Two-electron density-matrix bounds for dinitrogen tetroxide (N₂O₄) with its O1–N1–N2–O3 dihedral at 90°, (8e, 6o)

The model geometry is planar D2h, with these bond lengths in Å: N1–O1, N1–O2, N2–O3, N2–O4 1.18; N1–N2 1.71. Angle: O1–N1–N2 112°. From there the two halves turn rigidly about N1–N2, until the dihedral O1–N1–N2–O3 is 90°. H is the Coulomb Hamiltonian of 8 electrons in the 6 natural orbitals of a ¹A CASSCF/6-31G solution, with 19 inner orbitals (6 a, 5 b₁, 4 b₂, 4 b₃) kept full. This finite model is defined by its integrals in double precision, and its lower bounds say nothing about the continuum.

Orbitals (D2 labels; main atomic weights):
1 (b₂), 2 (b₃): π(N–O); N 2p 60%, O 2p 40%
3 (a), 4 (b₁): nonbonding; O 2p 100%
5 (b₂), 6 (b₃): π*(N–O); O 2p 58%, N 2p 40%

The determinant Φ with occupations |222200⟩ lies at −407.7478 hartree. E is H's lowest singlet eigenvalue, in millihartree (mEh) from there, and −E will be called the correlation energy. How closely does each positivity condition bound E, and what does it forbid?

Energy bounds are rounded outwards (lower ones down, upper ones up). The gaps and percentages that follow come from the printed numbers, and are rounded down where marked ≥.

⟨H⟩ is linear in the one- and two-electron density matrices (the moments), so its minimum under conditions that every state obeys is a lower bound, here certified in interval arithmetic. The minimizing moments are called the optimum. With annihilators a, occupations n = a†a and their total N, ⟨B†B⟩ ≥ 0 for any linear combination B of monomials aa (D), a†a† (Q) or a†a (G). For aaa (T1) or a†aa (T2), the three-electron terms cancel in ⟨B†B + BB†⟩ ≥ 0. The moments are spin-invariant, and obey the sum rules ⟨X(N − 8)⟩ = ⟨XS_z⟩ = 0 for X = 1 or a†a. So the 8 electrons form 10 singlet and 18 triplet pairs, and the 4 holes 3 and 3. The 117 distinct moments fill blocks of these sizes.
operators | A | B₁ | B₂ | B₃
D, Q, spin 0 | 8 | 5 | 4 | 4
D, Q, spin 1 | 2 | 5 | 4 | 4
G, spin 0 | 10 | 10 | 8 | 8
G, spin 1 | 10 | 10 | 8 | 8
T1, spin 1/2 | 17 | 17 | 18 | 18
T1, spin 3/2 | 6 | 6 | 4 | 4
T2, spin 1/2 | 52 | 52 | 56 | 56
T2, spin 3/2 | 23 | 23 | 22 | 22

H couples Φ by V = 197 mEh to a function with occupations |221111⟩ that lies Δ = 1070 above it, so those two alone reach about Δ/2 − √(V² + Δ²/4) = −35. Full CI (33 ¹A functions) gives a state Ψ with the leading weights |222200⟩ 0.866, |221111⟩ 0.059, |222020⟩ 0.016, |222002⟩ 0.016, |220220⟩ 0.014, |220202⟩ 0.014 and occupations 1.988, 1.988, 1.876, 1.870, 0.139, 0.139. Ψ proves E ≤ −123.3328 and is numerically exact, so a lower bound's gap to that is its own slack. Among cheaper upper bounds, CISD (15 functions) gives −115.8 and CISDT (25 functions) gives −116.2.

In the ladder, Pauli caps each spin orbital at one electron. An eigenvalue is the least value of a condition's mean square over B with coefficients of norm 1, and the last column has those below −10⁻⁵ of the next two conditions, at each optimum.
conditions | E ≥ | gap | gap over −E | seconds | eigenvalues
D | −3620 | 3496.6672 | 2835% | 0.02 | Q −3.0, G −12
D+Pauli | −2765 | 2641.6672 | 2142% | 0.02 | Q −1.0, G −6.0
DQ | −135.92 | 12.5872 | 10% | 0.03 | G −0.050, T1 −0.048
DG | −171.6 | 48.2672 | 39% | 0.04 | Q −0.15, T1 −0.068
DQG | −123.741 | 0.4082 | 0.33% | 0.06 | T1 −0.0039, T2 −0.0083
DQG+T1 | −123.4950 | 0.1622 | 0.13% | 0.09 | T2 −0.0041
DQG+T2 | −123.3339 | 0.0011 | 0.00089% | 0.3 | –
DQG+T1+T2 | −123.3339 | 0.0011 | 0.00089% | 0.3 | –

D alone lets orbital 1 [π(N–O)] hold 3.93 electrons, and Pauli closes 24% of the D gap.

The D+Pauli optimum violates Q, for example on orbital 3 [nonbonding]. For B = a†₃↑a†₃↓, B†B = (1−n₃↑)(1−n₃↓) = 1 − n₃↑ − n₃↓ + n₃↑n₃↓ has the mean 0.032 in Ψ, but −1.000 in that optimum. In all, Q closes 99.5% of the D+Pauli gap. Imposing this inequality alone gives E ≥ −2749, or 0.6% of the gain from Q.

The DQ optimum violates G, for example on orbitals 5, 6 [π*(N–O)]. Take B₁ = a†₅↑a₆↓ and B₂ = a†₆↑a₅↓.
rounded mean of | Ψ | DQ
B₁†B₁ = (1−n₅↑)n₆↓ = n₆↓ − n₅↑n₆↓ | 0.032 | 0.011
B₂†B₂ = n₅↓(1−n₆↑) = n₅↓ − n₅↓n₆↑ | 0.032 | 0.011
B₁†B₂ = a†₆↓a₅↑a†₆↑a₅↓ = −a†₆↑a†₆↓a₅↓a₅↑ | −0.032 | −0.039
In the last column the cross term's size exceeds the Cauchy–Schwarz limit √(0.011×0.011) = 0.011. For B = B₁ + B₂, ⟨B†B⟩ = 0.011 + 0.011 − 2×0.039 = −0.056, against 0.000 in Ψ. In all, G closes 97% of the DQ gap. Imposing this 2×2 block alone gives E ≥ −133.37, or 21% of the gain from G. All of G on these 2 orbitals gives E ≥ −130.66, or 43% of that gain.

The DG optimum violates Q, for example on orbitals 3, 4 [nonbonding]. For B = a†₃↑a†₄↑, B†B = (1−n₃↑)(1−n₄↑) = 1 − n₃↑ − n₄↑ + n₃↑n₄↑ has the mean 0.004 in Ψ, but −0.028 in that optimum. In all, Q closes 99.2% of the DG gap. Imposing this inequality alone gives E ≥ −171.1, or 1.0% of the gain from Q. All of Q on these 2 orbitals gives E ≥ −171.1, or 1.0% of that gain.

The DQG optimum violates T1, for example on orbitals 2 [π(N–O)], 3, 4 [nonbonding] and 5, 6 [π*(N–O)]. Take B₁ = a₄↓a₃↑a₂↑, B₂ = a₄↑a₃↓a₂↑, B₃ = a₆↓a₅↑a₂↑ and B₄ = a₆↑a₅↓a₂↑ (braces are anticommutators).
rounded mean of | Ψ | DQG
{B₁†, B₁} = n₂↑n₃↑n₄↓ + (1−n₂↑)(1−n₃↑)(1−n₄↓) = 1 − n₂↑ − n₃↑ − n₄↓ + n₂↑n₃↑ + n₂↑n₄↓ + n₃↑n₄↓ | 0.90108 | 0.90316
{B₂†, B₂} = n₂↑n₃↓n₄↑ + (1−n₂↑)(1−n₃↓)(1−n₄↑) | 0.90108 | 0.90313
{B₃†, B₃} = n₂↑n₅↑n₆↓ + (1−n₂↑)(1−n₅↑)(1−n₆↓) | 0.03693 | 0.03470
{B₄†, B₄} = n₂↑n₅↓n₆↑ + (1−n₂↑)(1−n₅↓)(1−n₆↑) | 0.03627 | 0.03348
{B₁†, B₂} = [n₂↑ + (1−n₂↑)]a†₃↑a†₄↓a₄↑a₃↓ = a†₃↑a†₄↓a₄↑a₃↓ | −0.02976 | −0.03183
{B₁†, B₃} = [n₂↑ + (1−n₂↑)]a†₃↑a†₄↓a₆↓a₅↑ = a†₃↑a†₄↓a₆↓a₅↑ | −0.12131 | −0.12149
{B₁†, B₄} = [n₂↑ + (1−n₂↑)]a†₃↑a†₄↓a₆↑a₅↓ = a†₃↑a†₄↓a₆↑a₅↓ | 0.12131 | 0.12149
{B₂†, B₃} = [n₂↑ + (1−n₂↑)]a†₃↓a†₄↑a₆↓a₅↑ = a†₃↓a†₄↑a₆↓a₅↑ | 0.12131 | 0.12149
{B₂†, B₄} = [n₂↑ + (1−n₂↑)]a†₃↓a†₄↑a₆↑a₅↓ = a†₃↓a†₄↑a₆↑a₅↓ | −0.12131 | −0.12149
{B₃†, B₄} = [n₂↑ + (1−n₂↑)]a†₅↑a†₆↓a₆↑a₅↓ = a†₅↑a†₆↓a₆↑a₅↓ | −0.03238 | −0.02856
For B = 2B₁ − 2B₂ + 7B₃ − 8B₄, the last column gives ⟨B†B + BB†⟩ = 4×0.90316 + 4×0.90313 + 49×0.03470 + 64×0.03348 + 8×0.03183 − 28×0.12149 − 32×0.12149 − 28×0.12149 − 32×0.12149 + 112×0.02856 = −0.05726, against 0.64693 in Ψ. In all, T1 closes 60% of the DQG gap. Imposing this 4×4 block alone gives E ≥ −123.739, or 0.8% of the gain from T1. All of T1 on these 5 orbitals gives E ≥ −123.735, or 2.4% of that gain.

The DQG optimum violates T2, for example on orbitals 2 [π(N–O)] and 3, 4 [nonbonding]. Take B₁ = a†₄↓a₃↑a₂↓ and B₂ = a†₂↑a₄↑a₃↑.
rounded mean of | Ψ | DQG
{B₁†, B₁} = n₂↓n₃↑(1−n₄↓) + (1−n₂↓)(1−n₃↑)n₄↓ = n₄↓ + n₂↓n₃↑ − n₂↓n₄↓ − n₃↑n₄↓ | 0.0312 | 0.0339
{B₂†, B₂} = (1−n₂↑)n₃↑n₄↑ + n₂↑(1−n₃↑)(1−n₄↑) | 0.0095 | 0.0011
{B₁†, B₂} = −[n₃↑ + (1−n₃↑)]a†₂↑a†₂↓a₄↓a₄↑ = −a†₂↑a†₂↓a₄↓a₄↑ | −0.0101 | −0.0104
In the last column the cross term's size exceeds the Cauchy–Schwarz limit √(0.0339×0.0011) = 0.0061. For B = B₁ + 3B₂, ⟨B†B + BB†⟩ = 0.0339 + 9×0.0011 − 6×0.0104 = −0.0186, against 0.0561 in Ψ. In all, T2 closes 99.7% of the DQG gap. Imposing this 2×2 block alone gives E ≥ −123.720, or 5.2% of the gain from T2. All of T2 on these 3 orbitals gives E ≥ −123.719, or 5.4% of that gain.

The DQG+T1 optimum violates T2, for example on orbitals 1, 2 [π(N–O)] and 3, 4 [nonbonding]. Take B₁ = a†₄↓a₃↑a₂↑, B₂ = a†₄↓a₄↑a₁↑ and B₃ = a†₂↓a₄↑a₃↑.
rounded mean of | Ψ | DQG+T1
{B₁†, B₁} = n₂↑n₃↑(1−n₄↓) + (1−n₂↑)(1−n₃↑)n₄↓ = n₄↓ + n₂↑n₃↑ − n₂↑n₄↓ − n₃↑n₄↓ | 0.0312 | 0.0333
{B₂†, B₂} = n₁↑n₄↑(1−n₄↓) + (1−n₁↑)(1−n₄↑)n₄↓ | 0.0298 | 0.0316
{B₃†, B₃} = (1−n₂↓)n₃↑n₄↑ + n₂↓(1−n₃↑)(1−n₄↑) | 0.0095 | 0.0024
{B₁†, B₂} = [(1−n₄↓) + n₄↓]a†₂↑a†₃↑a₄↑a₁↑ = a†₂↑a†₃↑a₄↑a₁↑ | 0.0002 | 0.0019
{B₁†, B₃} = [n₃↑ + (1−n₃↑)]a†₂↑a†₂↓a₄↓a₄↑ = a†₂↑a†₂↓a₄↓a₄↑ | 0.0101 | 0.0102
{B₂†, B₃} = −[n₄↑ + (1−n₄↑)]a†₁↑a†₂↓a₄↓a₃↑ = −a†₁↑a†₂↓a₄↓a₃↑ | 0.0098 | 0.0099
For B = B₁ + B₂ − 3B₃, the last column gives ⟨B†B + BB†⟩ = 0.0333 + 0.0316 + 9×0.0024 + 2×0.0019 − 6×0.0102 − 6×0.0099 = −0.0303, against 0.0275 in Ψ. In all, T2 closes 99.3% of the DQG+T1 gap. Imposing this 3×3 block alone gives E ≥ −123.4350, or 37% of the gain from T2. All of T2 on these 4 orbitals gives E ≥ −123.4305, or 40% of that gain.

The optima's moments, here and above, are uncertified. In this selection, n with no arrow counts both spins, and S is an orbital's spin.
rounded mean of | Ψ | DQG+T1+T2 | DQG+T1 | DQG | DQ
n₁, n₂ | 1.988 | 1.988 | 1.988 | 1.987 | 1.984
n₃ | 1.876 | 1.876 | 1.876 | 1.876 | 1.906
n₄ | 1.870 | 1.870 | 1.870 | 1.869 | 1.899
n₅, n₆ | 0.139 | 0.139 | 0.140 | 0.141 | 0.113
a†₅↑a†₅↓a₄↓a₄↑ | −0.124 | −0.124 | −0.125 | −0.125 | −0.138
a†₅↑a†₅↓a₃↓a₃↑ | −0.119 | −0.119 | −0.118 | −0.118 | −0.129
a†₅↑a†₅↓a₁↓a₁↑ | −0.040 | −0.040 | −0.039 | −0.042 | −0.063
S₅·S₆ | −0.049 | −0.049 | −0.046 | −0.043 | −0.055
S₃·S₄ | −0.045 | −0.045 | −0.048 | −0.048 | −0.055

So −123.3339 ≤ E ≤ −123.3328. CISD provably holds at least 115.8/123.741 ≥ 93.5% of the correlation energy by DQG, and 115.8/123.3339 ≥ 93.8% by DQG+T1+T2.